The ground-state spin of spins 1/2 on a 15-site fragment of the kagome lattice

All 15 sites have spin s = 1/2. H = Σ J Sᵢ·Sⱼ over 21 bonds:
J = 1 on 1–2, 1–5, 2–3, 2–6, 3–4, 3–6, 4–7, 5–8, 6–9, 6–10, 7–11, 8–9, 8–12, 9–10, 9–12, 10–11, 10–13, 11–13, 12–14, 13–15, 14–15
Without diagonalizing, which total spin from 1/2 to 15/2 has the least energy E(S)? M is the total Sᶻ.

Bounds are rounded outwards (lower ones down, upper ones up). Differences and the percentage come from the printed bounds.

Lieb–Mattis fails on the loop 2–3–6–2, with its 3 antiferromagnetic bonds. A best collinear state turns 2, 3, 5, 7, 9, 13, 14 down and frustrates 2–3, 6–10, 8–12, 10–11, for an energy −5.25 + 2×1 = −3.25 and |M| = 1/2. A matrix-product state certifies E(1/2) ≤ −6.6873. Any sector with a lower bound above that is out.

Split H − 2M into solvable pieces, whose minima add up to a lower bound. S(A) sums the spins on the sites A, and a ⊗ b → c gives the sizes of two spins and of their sum. M′ is a piece's own M:
  S₁·S₂ − M′ is least at 1/2 ⊗ 1/2 → 0: −0.75 − 1×0 = −0.75; likewise S₃·S₄, S₅·S₈, S₇·S₁₁, S₁₂·S₁₄ and S₁₃·S₁₅
  S₁·S₅ − M′ is least at 1/2 ⊗ 1/2 → 0: −0.75 − 1×0 = −0.75; likewise S₄·S₇ and S₁₄·S₁₅
  0.5 S(2,3,6)² − M′ is least at spin 1/2: 0.5×0.75 − 1×(1/2) = −0.125; likewise S(8,9,12)² and S(10,11,13)²
  0.5 S(6,9,10)² − M′ is least at spin 1/2: 0.5×0.75 − 1×(1/2) = −0.125
The pieces' fields total 2×1 = 2 on every site. Subtract the squares' s(s+1) terms, 4.5. The sum is −6×0.75 − 3×0.75 − 3×0.125 − 0.125 − 4.5 = −11.75, so at M = S, E(S) ≥ −11.75 + 2S. That reaches −6.6873 at S ≈ 2.53, and excludes S ≥ 7/2.

A moment bound minimizes ⟨H⟩ requiring only ⟨O†O⟩ ≥ 0 for spin polynomials O of a given degree (at degree 3, scalars and vectors on connected sites), and that S² acts as S(S+1) in the moments used. Optimality adds two facts about a sector's lowest state: ⟨[H, Sᵢ·Sⱼ×Sₖ]⟩ = 0, and ⟨[O, [H, O]]⟩ ≥ 0 for O = Σ c Sᵢ·Sⱼ. Certified bounds on E(S) (costs are for S = 1/2), with a dash where one wasn't run:
S | multiplets | degree 1 (21 moments, <0.1 s) ≥ | degree 2 (735, 1 s) ≥ | + optimality (735, 2 s) ≥ | + degree 3 (1487, 4 s) ≥ | trial ≤
1/2 | 1430 | −11.1340 | −6.9153 | −6.8749 | −6.7579 | −6.6873
3/2 | 2002 | −10.6695 | −6.4983 | −6.4194 | −6.2613 | −6.0555
5/2 | 1638 | −9.8950 | −5.6078 | – | – | –
The spins not listed are already excluded.

Degree 1 removes none; degree 2 removes S = 3/2 and 5/2. E(1/2) is enclosed to 0.0706 (1.1% of 6.6873). So the ground state has S = 1/2, as the collinear state suggests. The lowest level of another spin lies between −6.2613 + 6.6873 = 0.426 and −6.0555 + 6.7579 = 0.7024 higher. In H − hM, no higher spin crosses before h = 0.426.

Uncertified, symmetrized ⟨Sᵢ·Sⱼ⟩ at S = 1/2 in the last relaxation (trial state in brackets), for one bond of each symmetry class: −0.54 (−0.55) on 1–2, −0.37 (−0.35) on 1–5, −0.10 (−0.09) on 2–3, −0.24 (−0.25) on 2–6, −0.21 (−0.20) on 6–9.